Glauber dynamics of the Ising antiferromagnet in a field on the martini lattice

Every site of the martini lattice, a honeycomb with every second site replaced by a triangle (each triangle site has 2 triangle bonds and 1 linking bond; each lone site has 3 linking bonds) has a spin + or −. A configuration's weight has a factor 5/6 per triangle bond with equal spins, 2/5 per linking bond with equal spins and 2 per +. At rate 1 each site is redrawn given the rest. Bound the generator's least nonzero decay rate Δ, for all large periodic systems whose sides are multiples of 6 cells.

All bounds and ranges are rounded outwards (lower limits down, upper ones up). The percentage width comes from the printed bounds.

Dobrushin's bound. A one-site difference between two coupled copies heals at rate 1. It spreads to a neighbour no faster than its influence, the total variation by which it changes that neighbour's law. So Δ ≥ 1 − Σ influence. Throughout, outside neighbours are treated as independent, even if shared or adjacent, which only adds cases. A site's law, as one neighbour (the partner) changes, with one row for each value of its odds:
other neighbours | odds +:− without the partner | P(+) if the partner is +, − | influence (decimals rounded up)
triangle site, triangle bond:
triangle +, linking + | 2:3 | 5/14, 4/9 | 11/126
triangle +, linking − | 25:6 | 125/161, 5/6 | 55/966
triangle −, linking + | 24:25 | 4/9, 144/269 | 220/2421
triangle −, linking − | 6:1 | 5/6, 36/41 | 11/246
triangle site, linking bond:
triangle ++ | 25:18 | 5/14, 125/161 | 135/322
triangle +− | 2:1 | 4/9, 5/6 | 7/18
triangle −− | 72:25 | 144/269, 36/41 | 0.3428
lone site, linking bond:
linking ++ | 8:25 | 16/141, 4/9 | 140/423
linking +− | 2:1 | 4/9, 5/6 | 7/18
linking −− | 25:2 | 5/6, 125/129 | 35/258
With the largest influences rounded up, weighting triangle and lone sites 5:8 multiplies each term by the neighbour's weight over the site's, and 1 − max(2·0.0909 + (8/5)·7/18, (15/8)·135/322) gives Δ ≥ 0.195.

Pairs. Minus the generator is a sum H of projectors hₓ = 1 − (conditional average over site x), which commute unless adjacent, so H² ≥ H + Σ{h,h′} over bonds. Also {h,h′} ≥ −c(th + h′/t) for any t > 0, with c the two sites' maximal correlation given the rest. The largest distinct values:
bond | their odds without each other | joint weights | c²
triangle | 2:3, 2:3 | [[20,36], [36,45]] | 396²/(56·81·56·81) = 0.00762
triangle | 2:3, 24:25 | [[80,100], [144,125]] | 4400²/(180·269·224·225) = 0.00793
triangle | 25:6, 24:25 | [[500,625], [144,125]] | 27500²/(1125·269·644·750) = 0.00517
triangle | 24:25, 24:25 | [[576,720], [720,625]] | 158400²/(1296·1345·1296·1345) = 0.00826
linking | 25:18, 8:25 | [[80,625], [144,180]] | 75600²/(705·324·224·805) = 0.139
linking | 25:18, 2:1 | [[100,125], [180,36]] | 18900²/(225·216·280·161) = 15/92
linking | 2:1, 2:1 | [[4,5], [5,1]] | 21²/(9·6·9·6) = 49/324
linking | 72:25, 2:1 | [[144,180], [125,25]] | 18900²/(324·150·269·205) = 0.133
So c ≤ 0.0909 on triangle bonds and 0.4038 on linking bonds. Then weighting triangle and lone sites 11:17 multiplies each term by the neighbour's weight over the site's, and 1 − max(2·0.0909 + (17/11)·0.4038, (33/17)·0.4038) gives Δ ≥ 0.194.

The coefficient of h may depend on the other sites, which h leaves alone. An exact check shows {h,h′} + ah + a′h′ ≥ 0 with these a, listed by the site's odds without its partner, for partner +, −:
triangle site, triangle bond: 2:3 → 0.07, 0.11; 25:6 → 0.05, 0.1; 24:25 → 0.07, 0.12; 6:1 → 0.05, 0.08
lone site, linking bond: 8:25 → 0.24, 0.22; 2:1 → 0.25, 0.33; 25:2 → 0.08, 0.24
triangle site, linking bond: 25:18 → 0.59, 0.62; 2:1 → 0.56, 0.59; 72:25 → 0.49, 0.57
Over its bonds, a site's a add up, for example, to 0.11 + 0.07 + 0.56 = 0.74 amid triangle +−, linking + (triangle); 2·0.05 + 0.62 = 0.72 amid triangle ++, linking − (triangle); 0.1 + 0.05 + 0.59 = 0.74 amid triangle +−, linking − (triangle); 2·0.12 + 0.49 = 0.73 amid triangle −−, linking + (triangle); 3·0.24 = 0.72 amid linking +++ (lone); 0.22 + 2·0.25 = 0.72 amid linking ++− (lone); 2·0.33 + 0.08 = 0.74 amid linking +−− (lone). The largest possible sum is 0.74, so Δ ≥ 0.26.

Clusters. A semidefinite program shares the products in H² among the bonds and the connected sets of k sites, so that each set's Σb{h,h′} + Σah is ≥ 0 for every boundary. Then Δ ≥ 1 − Σa, summed over the sets that contain a site.
k | shapes | boundary cases | Δ ≥ (each a constant) | Δ ≥ (each a depends on the neighbours) | unknowns in the latter | seconds
2 | 2 | 19 | 0.203 | 0.282 | 20 | 0.07
3 | 3 | 59 | 0.285 | 0.336 | 66 | 0.2
4 | 4 | 107 | 0.327 | 0.341 | 110 | 1
5 | 5 | 241 | 0.331 | 0.342 | 190 | 19
Without the positive products of non-neighbours, k = 5 gives 0.321.

Upper bound. Δ ≤ ⟨H²⟩/⟨H⟩ for any test function. Take Σεₓuₓ, with u = 1, −1 on +, − and ε having phases in multiples of π/3 whose differences have mean cosine −1/2 on triangle bonds and −1 on linking bonds (averaging over the pattern's symmetric images gives every such bond that mean), of size 1:2 on triangle and lone sites. With dₓ = hₓuₓ, the ratio is 1 + 2Σ_bonds Re(ε*ε′)⟨dd′⟩/Σ_sites |ε|²⟨d²⟩. Each average lies between its extremes over all boundary conditions of a surrounding patch:
patch | ⟨d²⟩ triangle | ⟨d²⟩ lone | ⟨dd′⟩ triangle | ⟨dd′⟩ linking | Δ ≤
6 sites (0.03 s) | 0.663 to 0.878 | 0.593 to 0.618 | 0.0394 to 0.0746 | 0.229 to 0.252 | 0.439
10 sites (0.05 s) | 0.724 to 0.797 | 0.601 to 0.614 | 0.0476 to 0.0574 | 0.231 to 0.248 | 0.399
14 sites (0.07 s) | 0.748 to 0.787 | 0.604 to 0.613 | 0.0491 to 0.0567 | 0.235 to 0.245 | 0.384
20 sites (2 s) | 0.757 to 0.782 | 0.606 to 0.613 | 0.052 to 0.0554 | 0.238 to 0.243 | 0.373
Per cell, the last is 1 + (−3·0.052 − 12·0.238)/(3·0.782 + 4·0.613). So 0.342 ≤ Δ ≤ 0.373, a width of 8.3% of the upper bound.